Boundary terms in a cluster bound for the spinless t–V model on a two-dimensional net with triangles, 11-rings and five sites per cell at n = 2/5

Spinless fermions move on an infinite two-dimensional lattice with sites A, B, C, D and E in each cell. Each cell's bonds, with the far end's cell offset in brackets, are of four types:
  α: A–B, A–C
  β: B–C
  γ: B–D, C–E
  δ: A–E(1,0), D–A(1,1)
Coordination numbers are 4 for A, 3 for B and C, and 2 for D and E.

  H = Σ_bonds [−t T_ij + V n_i n_j],

with T_ij = c†_i c_j + h.c. and n_i = c†_i c_i. Here t = 1 and V = 1. There are n = 2/5 fermions per site, or 2 per cell, and e is the ground-state energy per site.

Take the cluster A00 B00 C00 D00 A11 B11 C11, with sites numbered 1 to 7 in that order. Sites are named by position, so B10 is site B of cell (1,0). Which equalities between the means of equivalent operators raise its lower bound on e most, starting from equal weights?

Bounds are rounded outwards (lower ones down, upper ones up). Gaps and percentages come from the printed numbers.

Averaging a ground state over the lattice's symmetries keeps its energy and gives equivalent terms equal means. The equivalent sites are B ~ C and D ~ E. So if a cluster operator h has the same total coefficient, for each type of term, as one cell of H − μ Σ n_i, then 5e − 2μ = ⟨h⟩, which is at least the lowest level λ of h over all sectors of particle number. Each bound has its own best μ, and a cluster's means refer to a mixture of the lowest states of h with the right density. The cluster has the bonds α 12 13 56 57, β 23 67, γ 24, δ 45. Equal weights give
  h = −0.5(T_12 + T_13 + T_23 + T_56 + T_57 + T_67) − 2(T_24 + T_45) + 0.5(n_1 n_2 + n_1 n_3 + n_2 n_3 + n_5 n_6 + n_5 n_7 + n_6 n_7) + 2(n_2 n_4 + n_4 n_5) − μ[0.5(n_1 + n_2 + n_3 + n_5 + n_6 + n_7) + 2 n_4],
and e ≥ −0.7656 at μ ≈ −0.36. The largest sector has 35 states. Some of the means that should agree are (uncertified)
  T_12 0.342, T_13 0.758, T_56 0.342, T_57 0.342;
  n_1 n_2 0.096, n_1 n_3 0.000, n_5 n_6 0.096, n_5 n_7 0.096;
  T_23 0.342, T_67 0.758;
  n_2 n_3 0.096, n_6 n_7 0.000;
  n_1 0.379, n_5 0.350;
  n_2 0.350, n_3 0.379, n_6 0.379, n_7 0.379.

Upper bounds come from trial states. Uncorrelated sites, filled at random, have energy 0.224. A Hartree–Fock state with about equal densities on equivalent sites gives e ≤ −0.5795. Separate strips holding 20/21 of the bonds, in matrix-product states of bond dimension 50, give e ≤ −0.5570. A gap is the distance from a lower bound to −0.5795, relative to the energy 0.224 + 0.5795 = 0.8035 gained over the uncorrelated sites.

If operators F and G are equivalent in the lattice, a multiple of F − G may be added to h, and the best one forces ⟨F⟩ = ⟨G⟩. For the five types of operator whose means disagree most, among simple ones on up to three orbitals, imposing just the most violated relation gives
  T_13 − T_57, with mean 0.416: e ≥ −0.7463;
  T_67 − T_23, with mean 0.416: e ≥ −0.7463;
  n_2 T_13 − n_3 T_12, with mean 0.192: e ≥ −0.7484;
  n_5 T_67 − n_1 T_23, with mean 0.192: e ≥ −0.7504;
  n_1 n_2 − n_1 n_3, with mean 0.096: e ≥ −0.7504.
Each step below makes such trials and keeps the best, reoptimizing all coefficients. An arrow is a translation, and ~ another symmetry.
step | F | G | their sites | ⟨F⟩, ⟨G⟩ before | both after | lower bound | its rise as a share of the starting gap
1 | T_13 | T_57 | A00 C00 → A11 C11 | 0.758, 0.342 | 0.501 | −0.7463 | 10%
2 | T_67 | T_23 | B11 C11 → B00 C00 | 0.764, 0.297 | 0.538 | −0.7240 | 12%
3 | T_57 | T_56 | A11 C11 ~ A11 B11 | 0.538, 0.300 | 0.428 | −0.7175 | 3.5%
4 | T_57 | T_12 | A11 C11 ~ A00 B00 | 0.428, 0.272 | 0.394 | −0.7126 | 2.6%
5 | n_2 n_3 | n_6 n_7 | B00 C00 → B11 C11 | 0.105, 0.000 | 0.016 | −0.7091 | 1.9%
6 | n_1 n_2 | n_1 n_3 | A00 B00 ~ A00 C00 | 0.102, 0.029 | 0.031 | −0.7056 | 1.9%
7 | n_5 | n_1 | A11 → A00 | 0.380, 0.219 | 0.379 | −0.7048 | 0.4%
8 | n_2 | n_3 | B00 ~ C00 | 0.366, 0.274 | 0.334 | −0.7027 | 1.1%
9 | n_5 n_6 n_7 | n_1 n_2 n_3 | A11 B11 C11 → A00 B00 C00 | 0.009, 0.004 | 0.007 | −0.7025 | 0.1%
10 | n_1 n_2 | n_5 n_6 | A00 B00 → A11 B11 | 0.072, 0.054 | 0.071 | −0.7023 | 0.1%
11 | n_5 n_6 | n_5 n_7 | A11 B11 ~ A11 C11 | 0.071, 0.041 | 0.063 | −0.7016 | 0.4%
12 | n_3 | n_6 | C00 ~ B11 | 0.325, 0.307 | 0.324 | −0.7013 | 0.2%
13 | n_2 | n_7 | B00 ~ C11 | 0.324, 0.300 | 0.321 | −0.7008 | 0.3%
14 | n_1 T_23 | n_5 T_67 | A00 B00 C00 → A11 B11 C11 | 0.086, 0.080 | 0.082 | −0.7007 | 0.1%
15 | n_3 T_12 | n_2 T_13 | C00 A00 B00 ~ B00 A00 C00 | 0.031, 0.025 | 0.027 | −0.7006 | 0.1%

At step 3 the largest mismatch, 0.250 between n_7 and n_6, would have gained 0.0014, against 0.0065 for the one kept. Steps 9, 14 and 15 bring in operators that h did not contain. Rounded to three decimals, the final certificate, at μ = 0.276, adds to h
  0.602(T_13 − T_57) + 0.5(T_67 − T_23) + 0.139(T_57 − T_56) + 0.326(T_57 − T_12) + 0.171(n_2 n_3 − n_6 n_7) + 0.494(n_1 n_2 − n_1 n_3) + 0.076(n_5 − n_1) + 0.357(n_2 − n_3) − 0.515(n_5 n_6 n_7 − n_1 n_2 n_3) − 0.492(n_1 n_2 − n_5 n_6) − 0.25(n_5 n_6 − n_5 n_7) + 0.275(n_3 − n_6) + 0.277(n_2 − n_7) + 0.139(n_1 T_23 − n_5 T_67) + 0.095(n_3 T_12 − n_2 T_13).
With 0, 1, 2, … fermions the lowest levels are about 0.00, −3.21, −4.055, −4.055, −4.054, −4.00, −0.89, 5.62. The proved minimum gives e ≥ [−4.0552 + 0.276 × 2]/5 ≥ −0.7007. A separate certificate, not shown, has less rounded coefficients, and its own minimum over all particle numbers gives −0.7006.

Optimizing the weights of H's terms imposes 12 relations and gives −0.7008. Whole families add to that:
family | more relations | lower bound | share of that gap closed
+ n_k T_ij | 4 | −0.7006 | 0.2%
+ the families on up to three orbitals together | 5 | −0.7006 | 0.2%
The single family's largest mismatch at the optimized weights is n_6 T_57 0.031 against n_2 T_13 0.023.
The family n_k n_i n_j, with one relation, gains next to nothing alone and has no row. The last row took <0.1 s from a warm start, and the 15 chosen relations reach 100% of its gain over their starting point.

The gap 0.1211 of the best bound splits among the terms of H by the difference of their uncertified means:
term | coefficient per site | mean in the bound | in the best trial state | part of the gap
T_ij on α bonds | −0.4 | 0.3989 | 0.3801 | 0.0075
n_i n_j on α bonds | 0.4 | 0.0647 | 0.0755 | 0.0043
T_ij on β bonds | −0.2 | 0.4815 | 0.4605 | 0.0042
n_i n_j on β bonds | 0.2 | 0.0344 | 0.0820 | 0.0095
T_ij on γ bonds | −0.4 | 0.5994 | 0.6581 | −0.0235
n_i n_j on γ bonds | 0.4 | 0.0532 | 0.0684 | 0.0061
T_ij on δ bonds | −0.4 | 0.6920 | 0.4586 | 0.0934
n_i n_j on δ bonds | 0.4 | 0.0446 | 0.0934 | 0.0195
These approximate parts add up to 0.1210.

Result: −0.7006 ≤ e ≤ −0.5795, a gap of 15%. The lower bound comes from the separate certificate for step 15.